Which solvable potential comes closest to a sum of two powers?

In the continuum in three dimensions, H = −∇² + V(r) (ħ = 1, mass ½), with V(r) = r^(2/3) − 4/r^(2/3). With n radial nodes, bound the levels (n = 0, ℓ = 3), (n = 1, ℓ = 2), (n = 3, ℓ = 0) and (n = 2, ℓ = 3) by pointwise comparison with solvable potentials. Errors, in brackets, are relative to the kinetic energy.

Bounds are rounded outwards (lower ones down, upper ones up). Errors and the gap come from the printed numbers.

Let U be V plus the centrifugal term. If U − W ≥ c everywhere, min–max puts each level above c plus W's level, and U − W ≤ c puts it below. Each c is proved in interval arithmetic, for rounded parameters. Only some of the forms tried are listed. On each side the last is the best, leaving aside any that barely improves on a simpler one. Errors are measured from the middle of the node count's interval.

For n = 0, ℓ = 3, U = r^(2/3) − 4/r^(2/3) + 12/r², and a validated node count gives 2.02404 < E < 2.02405, with a kinetic energy near 1.38.
- The Coulomb form, W = s(s − 1)/r² − b/r, has the level −b²/(2n + 2s)². With s = 4 and b = 9.22: W = 12/r² − 9.22/r and U − W ≥ 3.203, tightest at r ≈ 3.4. Adding −(9.22/8)² ≈ −1.328 gives E ≥ 1.87 (11%).
- The Pöschl–Teller form, W = α²s(s − 1)/sinh²(αr) − α²b(b + 1) sech²(αr), has the level −α²(b − s − 2n)² if b > s + 2n. With α = 0.2, s = 3.37 and b = 9.24: W = 0.319476/sinh²(0.2r) − 3.784704 sech²(0.2r) and U − W ≥ 3.3903, tightest at r ≈ 2.5 and 4.5. Adding −(0.2·5.87)² ≈ −1.3783 gives E ≥ 2.012 (0.87%).
- From below, the search found no gain from moving s away from 4 in the Coulomb form.
- The oscillator form, W = s(s − 1)/r² + b²r², has the level b(4n + 2s + 1). With s = 4 and b = 0.304: W = 12/r² + 0.092416r² and U − W ≤ −0.541, tightest at r ≈ 3.8. Adding 0.304·9 ≈ 2.736 gives E ≤ 2.20 (13%).
- The trigonometric Rosen–Morse form, W = s(s − 1)α²/sin²(αr) − bα cot(αr), has the level −b²/(2n + 2s)² + α²(n + s)² inside a wall at π/α. With α = 0.23, s = 4.7 and b = 9.74: W = 0.919931/sin²(0.23r) − 2.2402 cot(0.23r) and U − W ≤ 1.93691, tightest at r ≈ 2.5 and 4.6. Adding 1.081² − (9.74/9.4)² ≈ 0.09491 gives E ≤ 2.0319 (0.57%).
- From above, the search found no gain from moving s away from 4 in the oscillator form.
The gap is 1.4%. This is how far the two best curves lie from U:
r | 1.9 | 2.7 | 3.7 | 4.8 | 6.1
probability inside r | 2% | 16% | 51% | 85% | 98%
Pöschl–Teller, below | 0.0382 | 0.0017 | 0.0054 | 0.0013 | 0.0553
trigonometric Rosen–Morse, above | 0.0264 | 0.0007 | 0.0032 | 0.0009 | 0.0409

For n = 1, ℓ = 2, U = r^(2/3) − 4/r^(2/3) + 6/r², and a validated node count gives 2.3168 < E < 2.3169, with a kinetic energy near 1.44.
- Coulomb, with s = 3 and b = 9.22: W = 6/r² − 9.22/r and U − W ≥ 3.203, tightest at r ≈ 3.4. Adding −(9.22/8)² ≈ −1.328 gives E ≥ 1.87 (31%).
- Pöschl–Teller, with α = 0.21, s = 2.39 and b = 9.36: W = 0.14650461/sinh²(0.21r) − 4.27635936 sech²(0.21r) and U − W ≥ 3.3624, tightest at r ≈ 1.7 and 5.3. Adding −(0.21·4.97)² ≈ −1.0893 gives E ≥ 2.273 (3.0%).
- Oscillator, with s = 3 and b = 0.254: W = 6/r² + 0.064516r² and U − W ≤ −0.044, tightest at r ≈ 4.7. Adding 0.254·11 ≈ 2.794 gives E ≤ 2.75 (30%).
- Trigonometric Rosen–Morse, with α = 0.24, s = 3.69 and b = 8.83: W = 0.57174336/sin²(0.24r) − 2.1192 cot(0.24r) and U − W ≤ 1.9645, tightest at r ≈ 1.7 and 5.4. Adding 1.1256² − (8.83/9.38)² ≈ 0.3808 gives E ≤ 2.346 (2.0%).

For n = 3, ℓ = 0, U = r^(2/3) − 4/r^(2/3), and a validated node count gives 2.869 < E < 2.870, with a kinetic energy near 1.56.
- Coulomb, with s = 1 and b = 9.23: W = −9.23/r and U − W ≥ 3.206, tightest at r ≈ 3.4. Adding −(9.23/8)² ≈ −1.331 gives E ≥ 1.87 (64%).
- Pöschl–Teller, with α = 0.34, s = 0.63 and b = 8.17: W = −0.02694636/sinh²(0.34r) − 8.66062484 sech²(0.34r) and U − W ≥ 2.618, tightest at r ≈ 0.27 and 5.4. Adding −(0.34·1.54)² ≈ −0.274 gives E ≥ 2.34 (34%).
- Oscillator, with s = 1 and b = 0.2: W = 0.04r² and U − W ≤ 0.653, tightest at r ≈ 6.2. Adding 0.2·15 ≈ 3.000 gives E ≤ 3.66 (51%).
- Trigonometric Rosen–Morse, with α = 0.27, s = 1.67 and b = 6.04: W = 0.08156781/sin²(0.27r) − 1.6308 cot(0.27r) and U − W ≤ 1.947, tightest at r ≈ 0.64 and 6.6. Adding 1.2609² − (6.04/9.34)² ≈ 1.172 gives E ≤ 3.12 (16%).

For n = 2, ℓ = 3, U = r^(2/3) − 4/r^(2/3) + 12/r², and a validated node count gives 3.5807 < E < 3.5808, with a kinetic energy near 1.56.
- Coulomb, with s = 4 and b = 14.4: W = 12/r² − 14.4/r and U − W ≥ 4.435, tightest at r ≈ 5.0. Adding −(14.4/12)² ≈ −1.440 gives E ≥ 2.99 (38%).
- Pöschl–Teller, with α = 0.14, s = 3.23 and b = 15.3: W = 0.14117684/sinh²(0.14r) − 4.888044 sech²(0.14r) and U − W ≥ 4.8107, tightest at r ≈ 2.3 and 7.7. Adding −(0.14·8.07)² ≈ −1.2764 gives E ≥ 3.534 (3.0%).
- Oscillator, with s = 4 and b = 0.182: W = 12/r² + 0.033124r² and U − W ≤ 0.944, tightest at r ≈ 6.9. Adding 0.182·17 ≈ 3.094 gives E ≤ 4.04 (29%).
- Trigonometric Rosen–Morse, with α = 0.17, s = 5.2 and b = 13.7: W = 0.631176/sin²(0.17r) − 2.329 cot(0.17r) and U − W ≤ 3.0261, tightest at r ≈ 2.5 and 8.2. Adding 1.224² − (13.7/14.4)² ≈ 0.5930 gives E ≤ 3.620 (2.5%).

By these comparisons, the step from (n = 0, ℓ = 3) up to (n = 1, ℓ = 2) is between 0.241 and 0.334, which proves their order.